Building the Kantorovich potential of six electrons on 11 sites of a triangular lattice

A finite lattice model has six electrons, at most one per site. Along two unit vectors at 60°, the sites are A (2,0), B (2,1), C (3,1), D (4,1), E (1,2), F (2,2), G (3,2), H (0,3), J (1,3), K (2,3), L (1,4):

   A
    B C D
   E F G
  H J K
     L

The Coulomb pair energy 100/r is rounded to w = 100, 58, 50, 38, 33, 29, 28 at squared distances r² = 1, 3, 4, 7, 9, 12, 13. The mean occupations are ρ = A 0.95, B 0.95, C 0.75, D 0.6, E 0.65, F 0.5, G 0.4, H 0.45, J 0.35, K 0.25, L 0.15. A plan is a mixture of configurations (lists of occupied sites) with these means, and V is the least mean repulsion of any plan. No quantum state with these occupations has less.

The pair energies are
    B   C   D   E   F   G   H   J   K   L
A 100  58  38  58  50  38  38  38  33  28
B     100  50 100 100  58  50  58  50  38
C         100  58 100 100  38  50  58  38
D              38  58 100  29  38  50  33
E                 100  50 100 100  58  50
F                     100  58 100 100  58
G                          38  58 100  50
H                             100  50  58
J                                 100 100
K                                     100

Given any potential u on the sites, call a configuration's repulsion minus its sum of u its net energy. If c is the lowest of the 462 net energies, averaging gives V ≥ c + Σ u_i ρ_i. Start from u = 0. The lowest configuration is ABDHKL, so V ≥ c = 100 + 38 + 38 + 33 + 28 + 50 + 50 + 50 + 38 + 29 + 50 + 33 + 50 + 58 + 100 = 745.

If every lowest configuration has at most k electrons in a set S, but ρ(S) > k, raising u on S by δ gains δ(ρ(S) − k), until a fuller configuration ties. Each step scans many sets for an S with a large gain. It lists the configurations that are lowest, then one that ties with them soonest and its present net energy.
1. S = BCEFGJK has ρ = 3.85 but gets 2 from ABDHKL. ACDEKL has 3 there, at 798, so δ = 53. Now u = (0, 53, 53, 0, 53, 53, 53, 0, 53, 53, 0), c = 639, V ≥ 843.05.
2. S = BCEF has ρ = 2.85 but gets at most 2 from ABDHKL, ACDEKL. ACDEFL has 3 there, at 865 − 53 − 53 − 53 = 706, so δ = 67. Now u = (0, 120, 120, 0, 120, 120, 53, 0, 53, 53, 0), c = 505, V ≥ 900.
3. S = ABCDEFGHJ has ρ = 5.6 but gets at most 5 from ACDEFL, ACDEKL. ABCEGJ has 6 there, at 1024 − 120 − 120 − 120 − 53 − 53 = 558, so δ = 53. Now u = (53, 173, 173, 53, 173, 173, 106, 53, 106, 53, 0), c = 240, V ≥ 931.8.
4. S = ABFK has ρ = 2.65 but gets 2 from ABCEGJ, ACDEFL. ABDFHK has 4 there, at 854 − 53 − 173 − 53 − 173 − 53 − 53 = 296, so δ = 56/2 = 28. Now u = (81, 201, 173, 53, 173, 201, 106, 53, 106, 81, 0), c = 184, V ≥ 950.
5. S = BCDFG has ρ = 3.2 but gets 3 from ABCEGJ, ABDFHK, ACDEFL. ABCDFH has 4 there, at 967 − 81 − 201 − 173 − 53 − 201 − 53 = 205, so δ = 21. Now u = (81, 222, 194, 74, 173, 222, 127, 53, 106, 81, 0), c = 121, V ≥ 954.2.
6. S = BEHL has ρ = 2.2 but gets 2 from ABCDFH, ABCEGJ, ABDFHK, ACDEFL. ABCEGL has 3 there, at 924 − 81 − 222 − 194 − 173 − 127 = 127, so δ = 6. Now u = (81, 228, 194, 74, 179, 222, 127, 59, 106, 81, 6), c = 109, V ≥ 955.4.
7. S = EH has ρ = 1.1 but gets 1 from ABCDFH, ABCEGJ, ABCEGL, ABDEFL, ABDFHK, ACDEFL. ACDEFH has 2 there, at 921 − 81 − 194 − 74 − 179 − 222 − 59 = 112, so δ = 3. Now u = (81, 228, 194, 74, 182, 222, 127, 62, 106, 81, 6), c = 106, V ≥ 955.7.
8. S = BCDEK has ρ = 3.2 but gets 3 from ABCDFH, ABCEGJ, ABCEGL, ABDEFL, ABDFHK, ACDEFH, ACDEFL. BCDEHK has 5 there, at 929 − 228 − 194 − 74 − 182 − 62 − 81 = 108, so δ = 2/2 = 1. Now u = (81, 229, 195, 75, 183, 222, 127, 62, 106, 82, 6), c = 103, V ≥ 955.9.
9. S = ABCEFK has ρ = 4.05 but gets 4 from ABCDFH, ABCEGJ, ABCEGL, ABDEFL, ABDFHK, ACDEFH, ACDEFL, BCDEHK. ABCDEK has 5 there, at 949 − 81 − 229 − 195 − 75 − 183 − 82 = 104, so δ = 1. Now u = (82, 230, 196, 75, 184, 223, 127, 62, 106, 83, 6), c = 99, V ≥ 955.95.

The lowest configurations can now be mixed into ρ, and such a plan attains the bound:
probability | configuration | repulsion | sum of u
0.35 | ABCEGJ | 1024 | 925
0.2 | ABCDFH | 967 | 868
0.15 | ABDFHK | 854 | 755
0.1 | ABDEFL | 899 | 800
0.05 | ABCDEK | 949 | 850
0.05 | ABCEGL | 924 | 825
0.05 | ACDEFH | 921 | 822
0.05 | BCDEHK | 929 | 830
Hence V = 0.35·1024 + 0.2·967 + 0.15·854 + 0.1·899 + 0.05·949 + 0.05·924 + 0.05·921 + 0.05·929 = 955.95, which is 115.56 below the mean field, Σ_{i<j} w_ij ρ_i ρ_j ≈ 1071.51. Relative to that 115.56, the gap was 183% initially, 48% after step 2, 1.5% after step 5, 0.22% after step 7 and 0.043% after step 8.

A state with this density exceeds V by its mean net energy above c. The next configurations are ABCEGH (4 above), ABCFGH (7 above), ABDEFK (7 above), ABDFGH (7 above), ABCFHK (8 above) and BCDEFL (8 above). So any state with this density, quantum or classical, whose repulsion is at most 956.35 has at least 90% of its probability on the nine lowest ones.